Cutting the cation of cycl[3.3.3]azine into fragments: lower bounds in the Hubbard model

The neutral parent is C₁₂H₉N, with the SMILES C1=CC2=CC=CC3=CC=CC(=C1)N23. Its 13 heavy atoms, numbered in that order, have one π orbital each, and the 15 bonds are 1–2–…–12, 1–12, 3–13, 7–13 and 11–13. The Hamiltonian is H = −t Σ hᵢⱼ + Σ εᵢnᵢ + U Σ nᵢ↑nᵢ↓, where hᵢⱼ = Σσ (c†ᵢσ cⱼσ + h.c.) hops along a bond. Here t = 1 and U = 12, so energies are in units of t. The site energy εᵢ is −7.5 on nitrogen 13, and 0 elsewhere.

We bound E₀, the lowest energy of this finite lattice model with 13 π electrons, using interacting pieces of at most six atoms.

Bounds are rounded outwards (lower ones down, upper ones up). Gaps and percentages come from the printed numbers.

From above, the best determinant found gives −10.234 and a matrix-product state of bond dimension 200 gives E₀ ≤ −11.073, with a hopping energy of −6.90. For a lower bound, put xᵢ = nᵢ − 1 and qᵢ = xᵢ²/2. Since Σxᵢ = 0, the on-site terms equal 12Σqᵢ − 7.5x₁₃ − 7.5, and any multiple μΣxᵢ can be subtracted. If H is cut into pieces, E₀ is at least the sum of their lowest eigenvalues, each taken over all electron numbers N and spins S (Anderson's bound).

Start with the hexagons. Each term is shared equally among those of the three pieces that contain it. Here μ = −0.6, which leaves a constant of −7.5. Like pieces share a row.

piece | how many | N, S | energy ≥
−(h₁₂ + h₁,₁₂ + h₂₃ + h₁₁,₁₂) − 0.5(h₃,₁₃ + h₁₁,₁₃) + 12(q₁ + q₂ + q₁₂) + 6(q₃ + q₁₁) + 4q₁₃ + 0.6(x₁ + x₂ + x₁₂) + 0.3(x₃ + x₁₁) − 2.3x₁₃ | 3 | 7, 1/2 | −1.558

So E₀ ≥ −7.5 − 3×1.558 = −12.174.

The next table tunes the shares, then adds a free-electron piece that spans the whole graph (its minimum is −Σ|one-electron levels|), and then lets overlapping pieces trade terms Sᵢ·Sⱼ, xᵢxⱼ and longer hops that cancel in the sum. Each entry has its own tuned μ.

pieces | how many | atoms in each | equal | tuned | free piece | trades | gap/hopping energy | seconds
bonds | 15 | 2 | −18.491 | −17.737 | −17.575 | −17.575 | 94% | 1
stars (an atom and its neighbours) | 13 | 3–4 | −13.567 | −12.095 | −12.095 | −11.948 | 13% | 4.5
connected triples | 21 | 3 | −14.041 | −12.731 | −12.731 | −12.683 | 23% | 3.4
hexagons | 3 | 6 | −11.875 | −11.875 | −11.875 | −11.875 | 12% | 9.7
connected sets of four | 34 | 4 | −13.808 | −11.884 | −11.884 | −11.680 | 8.8% | 8.7
bonds with all their neighbours | 15 | 4–6 | −13.052 | −11.712 | −11.712 | −11.544 | 6.8% | 22

For the bonds with all their neighbours, the three steps remove 68%, 0% and 8% of the equal shares' gap. The connected sets of four end above the hexagons, although the latter have up to six atoms.

Here is a whole certificate on the bonds with all their neighbours, with the shares from the column “tuned” rounded. Here μ = −1.41, which leaves a constant of −7.5. Copies are images under the symmetries of H. A piece's slack is its mean in the symmetry-averaged trial state less its bound.

piece | copies | N, S | energy ≥ | slack
−0.2h₁₂ − 0.45h₂₃ − 0.24h₃₄ − 0.27h₃,₁₃ + 0.21q₁ + 5.14q₂ + 4.42q₃ + 0.83q₄ + 0.63q₁₃ − 0.01x₁ + 0.49x₂ + 0.67x₃ + 0.09x₄ − 0.36x₁₃ | 6 | 5, 1/2 | −0.320 | 0.055
−0.51h₁₂ − 0.29h₁,₁₂ − 0.22h₂₃ + 5.79q₁ + 5.33q₂ + 0.15q₃ + 0.49q₁₂ + 0.715x₁ + 0.65x₂ + 0.09x₃ + 0.23x₁₂ | 6 | 4, 0 | −0.275 | 0.034
−0.09(h₂₃ + h₃₄) − 0.22h₃,₁₃ − 0.12(h₇,₁₃ + h₁₁,₁₃) + 0.21(q₂ + q₄) + 2.06q₃ + 0.4(q₇ + q₁₁) + 2.74q₁₃ − 0.05(x₂ + x₄) + 0.09x₃ − 0.1(x₇ + x₁₁) − 1.31x₁₃ | 3 | 7, 1/2 | −0.222 | 0.044

So E₀ ≥ −7.5 − 6×0.320 − 6×0.275 − 3×0.222 = −11.736. The slacks of all copies add up to 0.666, which is this certificate's gap up to rounding, and 50% of that lies in the piece on {1, 2, 3, 4, 13} and its images. The best entry in the table of all the cuts gives −11.544 ≤ E₀ ≤ −11.073.